Slowest relaxation of a stirred mixture of 2 species

N particles react by
2A ⇌ A + B, k = 3 forward, 1 back
2A ⇌ 2B, k = 18 forward, 2 back
A + B ⇌ 2B, k = 3 forward, 1 back
at rates k·nn′/N, or k·n(n − 1)/N for like reactants. Bound the master equation's least nonzero decay rate Δ, over all compositions, as N → ∞.

All bounds are rounded outwards (lower ones down, upper ones up). The percentage width comes from the printed bounds.

Write dp/dt = −Hp/N. Detailed balance holds at A:B = 1:3, so H is similar to a sum of positive terms hᵢⱼ, one for each pair of particles. Two particles: H = [[42,−1,−4], [−6,4,−2], [−36,−3,6]] on AA,AB,BB. So a pair term has norm at most 45.698.

Upper bounds. The fractions obey a′ = −39a² − 2ab + 5b², b′ = 39a² + 2ab − 5b². Near an equilibrium, linear observables are eigenfunctions up to an error of order 1/√N, so each nonzero eigenvalue x of the linearized dynamics is at least Δ. Its matrix is minus the Jacobian. For example, by composition A:B,
1:3 has [[21,−7], [−21,7]], x(x − 28) = 0, so Δ ≤ 28.

Lower bounds. H² sums products of pair terms that coincide (≥ 0), share one particle (T) or are disjoint (R ≥ 0). If T + tR ≥ κH for n particles and some fixed t, averaging over the n-subsets of N particles gives T + tR(n − 3)/(N − 3) ≥ κH(N − 2)/(n − 2). For large N the left side is at most H², so Δ ≥ κ/(n − 2). For n = 3, κ is the least generalized eigenvalue away from the zero mode. On the class of connected states on which H acts:
AAA,AAB,ABB,BBB: H = [[126,−2,−4,0], [−18,50,−4,−12], [−108,−12,14,−6], [0,−36,−6,18]], T = [[10602,−236,−362,48], [−2124,1046,−48,−222], [−9774,−144,470,−60], [1296,−666,−60,234]], 5κ³ − 574κ² + 13784κ − 84096 = 0, κ = 9.6597
So Δ ≥ 9.65.
For n = 4, t = 1, κ is the least generalized eigenvalue away from the zero mode. On the class of connected states on which H acts:
AAAA,AAAB,AABB,ABBB,BBBB: H = [[252,−3,−4,0,0], [−36,138,−6,−12,0], [−216,−27,64,−9,−24], [0,−108,−18,30,−12], [0,0,−36,−9,36]], T + R = [[52992,−960,−1056,72,96], [−11520,14784,−720,−1392,288], [−57024,−3240,3936,−216,−1152], [7776,−12528,−432,1824,−384], [7776,1944,−1728,−288,1152]], κ = 25.09
So Δ ≥ 12.5.

Lower bounds on Δ as n grows. Knabe's version uses only the n-particle gap ε and the pair term's norm, and the other columns are κ/(n − 2):
n | largest matrix | gap ε of H ≥ | Knabe (ε − 45.698)/(n − 2) | t = 0 | t = 1 | t = 100 | seconds
3 | 4 | 17.62 | none | 9.65 | 9.65 | 9.65 | 0.01
4 | 5 | 34.3 | none | 9.98 | 12.5 | 27.54 | 0.01
5 | 6 | 56.5 | 3.60 | 10.2 | 15.3 | 27.82 | 0.01
7 | 8 | 117.5 | 14.3604 | 10.5 | 20.4 | 27.925 | 0.01
10 | 11 | 231.9 | 23.2 | 10.8 | 24.1 | 27.959 | 0.01
15 | 16 | 375.5 | 25.3 | 11.0 | 25.7 | 27.976 | 0.02
25 | 26 | 656.8 | 26.5 | 11.2 | 26.7 | 27.987 | 0.02

So 27.987 ≤ Δ ≤ 28, a width of 0.046% of the upper bound. A worst state (uncertified) at n = 25, t = 100 has mean composition 27:73%, against 25:75% for the best equilibrium above.